Ground-state bootstrap of a circuit of five Josephson junctions on three islands

Superconducting islands 1, 2 and 3 and the ground, 0, are joined by the junctions 1–0, 1–3 (flux phase π), 2–0 (area 2), 2–3 (area 2, two pairs at a time, flux phase π) and 3–0. A junction of the default area, 1, has capacitance C and Josephson energy 3, in units of e²/2C. A further capacitance C joins each of 1–2 and 2–3. H = 4nᵀc⁻¹n + V, where c is the capacitance matrix in units of C, nⱼ = −i ∂/∂φⱼ counts Cooper pairs, with no cut-off, and
  V = −3 cos φ₁ − 6 cos φ₂ − 3 cos φ₃ + 3 cos(φ₁ − φ₃) + 6 cos(2φ₂ − 2φ₃).
Bound the ground energy E₀ on both sides.

Bounds are rounded outwards (lower ones down, upper ones up). Gaps and growth factors come from the printed numbers.

Here c = [3, −1, −1; −1, 6, −3; −1, −3, 5], so the charging energy is (42n₁² + 32n₁n₂ + 36n₁n₃ + 28n₂² + 40n₂n₃ + 34n₃²)/23. The ground state is invariant under (φ₁, φ₂, φ₃) → (−φ₁, −φ₂, −φ₃). For an angle θ, write i[H, θ] = 2κm with [θ, m] = i, and V′ = i[m, V]. The stationarity of m sin tθ is the recursion 2κt⟨m cos tθ m⟩ = ⟨V′ sin tθ⟩ − ½κt³⟨cos tθ⟩. For instance, at t = 1:
  θ = φ₁: κ = 42/23, m = (21n₁ + 8n₂ + 9n₃)/21, V′ = (21 sin φ₁ + 16 sin φ₂ + 9 sin φ₃ − 12 sin(φ₁ − φ₃) + 4 sin(2φ₂ − 2φ₃))/7
    ⟨m cos θ m⟩ = (483 − 294⟨cos φ₁⟩ − 276⟨cos φ₃⟩ − 483⟨cos 2φ₁⟩ − 368⟨cos(φ₁ + φ₂)⟩ − 207⟨cos(φ₁ + φ₃)⟩ + 207⟨cos(φ₁ − φ₃)⟩ + 368⟨cos(φ₁ − φ₂)⟩ + 276⟨cos(2φ₁ − φ₃)⟩ − 92⟨cos(φ₁ + 2φ₂ − 2φ₃)⟩ + 92⟨cos(φ₁ − 2φ₂ + 2φ₃)⟩)/1176
  θ = φ₁ − φ₃: κ = 40/23, m = 0.6n₁ − 0.1n₂ − 0.4n₃, V′ = 1.8 sin φ₁ − 0.6 sin φ₂ − 1.2 sin φ₃ − 3 sin(φ₁ − φ₃) − 3.6 sin(2φ₂ − 2φ₃)
    ⟨m cos θ m⟩ = (−345 + 138⟨cos φ₁⟩ + 207⟨cos φ₃⟩ − 200⟨cos(φ₁ − φ₃)⟩ − 207⟨cos(2φ₁ − φ₃)⟩ + 69⟨cos(φ₁ + φ₂ − φ₃)⟩ − 138⟨cos(φ₁ − 2φ₃)⟩ − 69⟨cos(φ₁ − φ₂ − φ₃)⟩ + 345⟨cos(2φ₁ − 2φ₃)⟩ − 414⟨cos(φ₁ − 2φ₂ + φ₃)⟩ + 414⟨cos(φ₁ + 2φ₂ − 3φ₃)⟩)/800

For a real periodic F, H is the local energy ε = (H exp F)/exp F plus a positive form in the operators ∂ⱼ − ∂ⱼF. Take
  F = 0.6 cos φ₁ + 1.1 cos φ₂ + 0.5 cos φ₃ − 0.7 cos(φ₁ − φ₃) − 0.7 cos(2φ₂ − 2φ₃)
  ∂₁F = −0.6 sin φ₁ + 0.7 sin(φ₁ − φ₃)
  ∂₂F = −1.1 sin φ₂ + 1.4 sin(2φ₂ − 2φ₃)
  ∂₃F = −0.5 sin φ₃ − 0.7 sin(φ₁ − φ₃) − 1.4 sin(2φ₂ − 2φ₃)
  ε = (−6011 − 3820 cos φ₁ − 10720 cos φ₂ − 4192 cos φ₃ + 756 cos 2φ₁ + 1056 cos(φ₁ + φ₂) + 540 cos(φ₁ + φ₃) + 3560 cos(φ₁ − φ₃) − 1056 cos(φ₁ − φ₂) + 1694 cos 2φ₂ + 1100 cos(φ₂ + φ₃) − 1100 cos(φ₂ − φ₃) + 425 cos 2φ₃ − 1008 cos(2φ₁ − φ₃) + 308 cos(φ₁ + φ₂ − φ₃) − 560 cos(φ₁ − 2φ₃) − 308 cos(φ₁ − φ₂ − φ₃) + 980 cos(2φ₂ − φ₃) + 1232 cos(φ₂ − 2φ₃) + 980 cos(2φ₁ − 2φ₃) − 1176 cos(φ₁ − 2φ₂ + φ₃) + 7640 cos(2φ₂ − 2φ₃) + 168 cos(φ₁ + 2φ₂ − 2φ₃) − 168 cos(φ₁ − 2φ₂ + 2φ₃) − 1232 cos(3φ₂ − 2φ₃) − 980 cos(2φ₂ − 3φ₃) + 1176 cos(φ₁ + 2φ₂ − 3φ₃) + 2156 cos(4φ₂ − 4φ₃))/2300
A sum of squares proves ε ≥ −11.2, so E₀ ≥ −11.2.

At level L, an operator O combines products of up to L of V's exponentials, and of up to L − 1 with one nⱼ. Every state has ⟨O†O⟩ ≥ 0, and the ground state is stationary and has ⟨O†[H, O]⟩ ≥ 0 too. The least and greatest ⟨H⟩ that they allow bound E₀, by exactly checked semidefinite duals. The gap is from the lower bound to the best trial energy, relative to the zero-point energy, E₀ − min V ≈ 6.63.

L | operators | lower, from ⟨O†O⟩ alone | lower | upper | gap | seconds
1 | 14 | −11.04 | −10.80 | none | 0.17 | 0.09
2 | 88 | −9.746 | −9.703 | −7.53 | 0.0042 | 30

Trial states give E₀ ≤ −7.27 (a product state) and E₀ ≤ −9.675 (all |nⱼ| ≤ 13). With constraints left out at level 2:

restriction | lower | distance from the best trial energy grows by
no product of two exponentials | −9.87 | ×7.0
no new operator uses φ₁ − φ₃ | −9.734 | ×2.1
no new operator uses 2φ₂ − 2φ₃ | −9.89 | ×7.7

The constraints bound other means too. The last two columns are uncertified.

mean of | certified at level 2, with ⟨H⟩ ≤ the trial energy | an optimum of ⟨O†O⟩ ≥ 0 at level 1 | product state
cos φ₁ | [0.448, 0.487] | 0.29 | 0.50
cos(φ₁ − φ₃) | [−0.502, −0.459] | −0.31 | −0.34
cos φ₂ | [0.8387, 0.8473] | 0.85 | 0.89
cos(2φ₂ − 2φ₃) | [−0.728, −0.702] | −0.73 | −0.39

The harmonic approximation min V + ½Σω, with min V ≈ −16.307 and ω ≈ 3.17, 4.05, 7.01, gives −9.192, which is provably too high.